Certified correlations of the spin-1 Heisenberg J₁–J₂ chain

Each site n ∈ ℤ has a spin Sₙ of length 1 (ħ = 1), and

H = Σₙ [Sₙ·Sₙ₊₁ + Sₙ·Sₙ₊₂].

Bound the mean of O = (Sₙ·Sₙ₊₁)², averaged over n, in every ground state, and then other correlations.

Bounds are rounded outwards (lower ones down, upper ones up). Widths come from the printed bounds.

The spectrum of O runs from 1 to 4. A matrix-product state of bond dimension χ = 48 has energy at most U = −1.5198 per site. A ground state of H is a trial state for H + tΣₙO, so if that operator's energy is at least L(t), then t⟨O⟩ ≥ L(t) − U.

For t = −0.25, that operator is the sum of the translates of

K = 0.214 S₁·S₂ + 0.286 S₂·S₃ + 0.286 S₃·S₄ + 0.214 S₄·S₅ + 0.498 S₁·S₃ + 0.004 S₂·S₄ + 0.498 S₃·S₅ − 0.033 (S₁·S₂)² − 0.092 (S₂·S₃)² − 0.092 (S₃·S₄)² − 0.033 (S₄·S₅)².

The lowest sectors of K begin at −2.0283 for total spin 1, −2.0280 for 2 and −2.0275 for 3. So ⟨O⟩ ≤ (−2.029 + 1.5198)/(−0.25) ≤ 2.037.

Averaged over translations, any state's density matrix on S₁…S₆ has equal marginals on its first and last five spins. Minimizing the energy over all such matrices, at round values of t picked with hindsight from the optimization below, gives:

t | L(t) | ⟨O⟩
−1 | −3.803 | ≤ 2.284
−0.5 | −2.499 | ≤ 1.959
−0.2 | −1.9166 | ≤ 1.984
1 | −0.427 | ≥ 1.092
2 | 0.679 | ≥ 1.099
5 | 3.773 | ≥ 1.058

With t optimized for each side, and shown rounded, the interval closes as follows. Each row rests on separate certificates, which are not printed. At infinite t, H drops out, which leaves a bound on O alone, such as an end of its spectrum. Widths are fractions of the operator's spectral range.

cluster | L(0) | best t (lower, upper) | ⟨O⟩ | width | time
S₁S₂S₃ | −2.00001 | ∞, −0.786 | 1 to 2.456 | 49% | 0.06 s
S₁…S₄ | −2.00001 | ∞, −0.786 | 1 to 2.456 | 49% | 0.09 s
S₁…S₅ | −1.642 | 1.307, −0.357 | 1.077 to 1.945 | 29% | 0.2 s
S₁…S₆ | −1.636 | 1.55, −0.323 | 1.102 to 1.888 | 26% | 0.4 s

Without any U, S₁…S₆ allows 1 to 2.880; with U = −0.99999 (χ = 1), 1 to 2.794; with U = −1.247 (χ = 2), 1.006 to 2.491; with U = −1.435 (χ = 4), 1.057 to 2.116; with U = −1.468 (χ = 8), 1.073 to 2.034.

The same method bounds other means. The last two columns, from the density matrix that gives L(0) and from the trial state, are uncertified.

operator | spectral range | proved on S₁…S₆ | width | at L(0) | trial state
Sₙ·Sₙ₊₁ | 3 | −0.714 to −0.021 | 23% | −0.328 | −0.298
Sₙ·Sₙ₊₂ | 3 | −1.499 to −0.806 | 23% | −1.308 | −1.222
(Sₙ·Sₙ₊₁)² | 3 | 1.102 to 1.888 | 26% | 1.324 | 1.443
Sₙ·Sₙ₊₃ | 3 | 0.014 to 0.977 | 32% | 0.636 | 0.483
Sₙ·Sₙ₊₄ | 3 | −0.556 to 0.999 | 52% | 0.636 | 0.467

The sign of ⟨Sₙ·Sₙ₊₄⟩ stays open.